Moment hierarchy for the mixed-spin (3/2, 1/2) Heisenberg model on the two-sublattice hyperoctagon lattice

Spins 3/2 (A sites) and 1/2 (B sites) sit on the infinite hyperoctagon lattice (the cubic three-coordinated net (10,3)-a). Its 3D cell has eight sites (A1 to A4, B1 to B4), and B3(0,0,−1) is B3 shifted by (0,0,−1) cells. Each cell's twelve bonds are equivalent, with J = 1: A1–B1, A1–B2, A1–B3, A2–B1, A2–B3(0,0,−1), A2–B4, A3–B2(1,0,0), A3–B3, A3–B4(0,−1,1), A4–B1, A4–B2(0,1,0), A4–B4(−1,0,0).
H = Σ J Sᵢ·Sⱼ counts each bond once, with ħ = 1. Bound the ground-state energy per site, e.

Bounds and proved ranges are rounded outwards (lower ends down, upper ends up). Gaps and percentages come from the printed numbers.

Let c be the mean of ⟨S·S⟩ over the bonds. Then e = 1.5 c. Squares give a first bound. Their four-spin terms cancel by S×S = iS, and an unbonded pair is given its extreme S·S.
Let S be B1's spin, and L the sum over A1, A2, A4. For U = −5.5 S − 0.5 L + iS×L and V = 2.8 + S·L,
  0 ≤ U†·U + V² = 30.5275 + 20.1 S·L + L².
On average S·L = 3c and L² ≤ 24.75, so 60.3 c ≥ −55.2775.
Multiplying by 0.02488 gives e ≥ −1.37531 + R, with the remainder R = −0.00027 c (rounded away from zero). Since c ≤ 3/4, R ≥ −0.00021. So e ≥ −1.3756.

Any state bounds e from above. These repeat a unit along the given cell vectors, perhaps with commuting or disjoint gates on top, so that interval arithmetic can evaluate them on the infinite lattice.
optimized unit | repeated by | e ≤
eight unentangled spins | (1,0,0) (0,1,0) (0,0,1) | −1.125 + 10⁻⁶
eight spins with 12 commuting gates exp(−iθSᶻSᶻ), one a bond, in local axes | (1,0,0) (0,1,0) (0,0,1) | −1.3276
one 11-site and one 5-site cluster | (1,0,0) (0,1,1) (0,1,−1) | −1.2626
one 11-site and one 5-site cluster joined by two 3-site and four 2-site gates | (1,0,0) (0,1,1) (0,1,−1) | −1.3335

The matrix ⟨P†Q⟩ over any list of operators is positive semidefinite in every state. A ground state averaged over symmetries keeps its energy, so entries can be equated under translations and 24 point operations, and many vanish or coincide by spin symmetries and time reversal. Optimizing over the remaining entries, or moments, is a semidefinite program, whose dual certificate is verified in interval arithmetic. Lists are centred on A1 and B1, with 1 included, and reach is the sum of an operator's sites' distances from the centre, in bonds. For example, with A1, B1, B2 as sites 0 to 2, the matrix's real part, summed over components, includes
P \ Q | S₀ | S₁ | S₂ | iS₀×S₁ | iS₀×S₂
S₀ | 15/4 | c | c | −c | −c
S₁ | c | 3/4 | ⟨S₁·S₂⟩ | c | 0
S₂ | c | ⟨S₁·S₂⟩ | 3/4 | 0 | c
iS₀×S₁ | −c | c | 0 | 15/8 − (1/2)c | (15/4)⟨S₁·S₂⟩ − Re⟨(S₀·S₁)(S₀·S₂)⟩
iS₀×S₂ | −c | 0 | c | (15/4)⟨S₁·S₂⟩ − Re⟨(S₀·S₁)(S₀·S₂)⟩ | 15/8 − (1/2)c

rung | operators added (how many at each centre) | moments | e ≥ | relative gap to −1.3335 | seconds
1 | Sᵢ to reach 1 (4+4) | 3 | −2.5156 | 89% | <0.1
2 | Sᵢ to reach 6 (129+129) | 176 | −2.5156 | 89% | 0.3
3 | Sᵢ·Sⱼ on bonds to reach 5 (21+21) | 210 | −1.5828 | 19% | 0.4
4 | Sᵢ×Sⱼ on bonds to reach 7 (45+45) | 374 | −1.4276 | 7.1% | 0.9
5 | rank-2 SᵢSⱼ on bonds to reach 5 (21+21) | 374 | −1.4276 | 7.1% | 0.9
6 | products of spins two steps apart to reach 4 (72+72) | 843 | −1.3552 | 1.6% | 2
7 | three-spin products to reach 3 (36+36) | 1355 | −1.3498 | 1.2% | 4
8 | Sᵢ·Sⱼ on bonds to reach 13 (237+237); Sᵢ×Sⱼ on bonds to reach 11 (150+150); rank-2 SᵢSⱼ on bonds to reach 11 (150+150); products of spins two steps apart to reach 8 (387+387); three-spin products to reach 8 (120+120) | 6404 | −1.3489 | 1.2% | 130
Rank 2 is the symmetric traceless part of the tensor product, and pairs two steps apart get all three products. Three-spin products live on connected triples, as Sᵢ(Sⱼ·Sₖ) and Sᵢ·(Sⱼ×Sₖ). The levels of a three-arm star require 3c ≥ −2.75, but rungs 1, 2, 3, 4 and 5 have −5.031, −5.031, −3.166, −2.855 and −2.855. Rung 6 has −2.710.

Starting from rung 7's −1.3498, each group of operators is either dropped or extended by one shell, and the extensions' gains were used to choose rung 8:
operators | e ≥ if dropped | next reach (how many) | moments | e ≥ if extended
Sᵢ | −1.3576 | 7 (198+198) | 1702 | −1.3498
Sᵢ·Sⱼ on bonds | −1.3502 | 7 (45+45) | 1462 | −1.3498
Sᵢ×Sⱼ on bonds | −1.3659 | 9 (93+93) | 1673 | −1.3497
rank-2 SᵢSⱼ on bonds | −1.3498 | 7 (45+45) | 1462 | −1.3498
products of spins two steps apart | −1.3533 | 6 (162+162) | 1924 | −1.3494
three-spin products | −1.3552 | 5 (48+48) | 1498 | −1.3497
Dropping Sᵢ×Sⱼ on bonds costs most, 0.0161 or 99% of that rung's gap. Of the extensions that were run, that of products of spins two steps apart gains most, 0.0004 or 2.5% of that rung's gap. Adding Sᵢ·Sⱼ on bonds gained 0.9328 at first, but only 0.0004 of that is lost by dropping them now.

Rung 8 raises the −1.3756 worked out above to −1.3489, with a separate certificate that isn't printed. So −1.3489 ≤ e ≤ −1.3335, which is 0.2085 to 0.2239 below the unentangled state's −1.125. Quantum Monte Carlo on 1728 sites at temperature 1/20 gives an uncertified −1.3440 ± 0.0003, 32% of the way from the lower bound to the upper. Minimizing and maximizing a mean under rung 7 and e ≤ −1.3335 bounds it too.
symmetry-averaged mean | rung 8, uncertified | proved range
S·S on A1–A2 (2 steps) | 2.114 | 1.991 to 2.187
S·S on A1–B1(0,−1,0) (3 steps) | −0.608 | −0.710 to −0.478
S·S on A1–B4 (3 steps) | −0.608 | −0.711 to −0.478
S·S on A1–A2(−1,0,0) (4 steps) | 2.054 | 1.679 to 2.197
S·S on A1–A1(1,0,0) (4 steps) | 2.051 | 1.564 to 2.233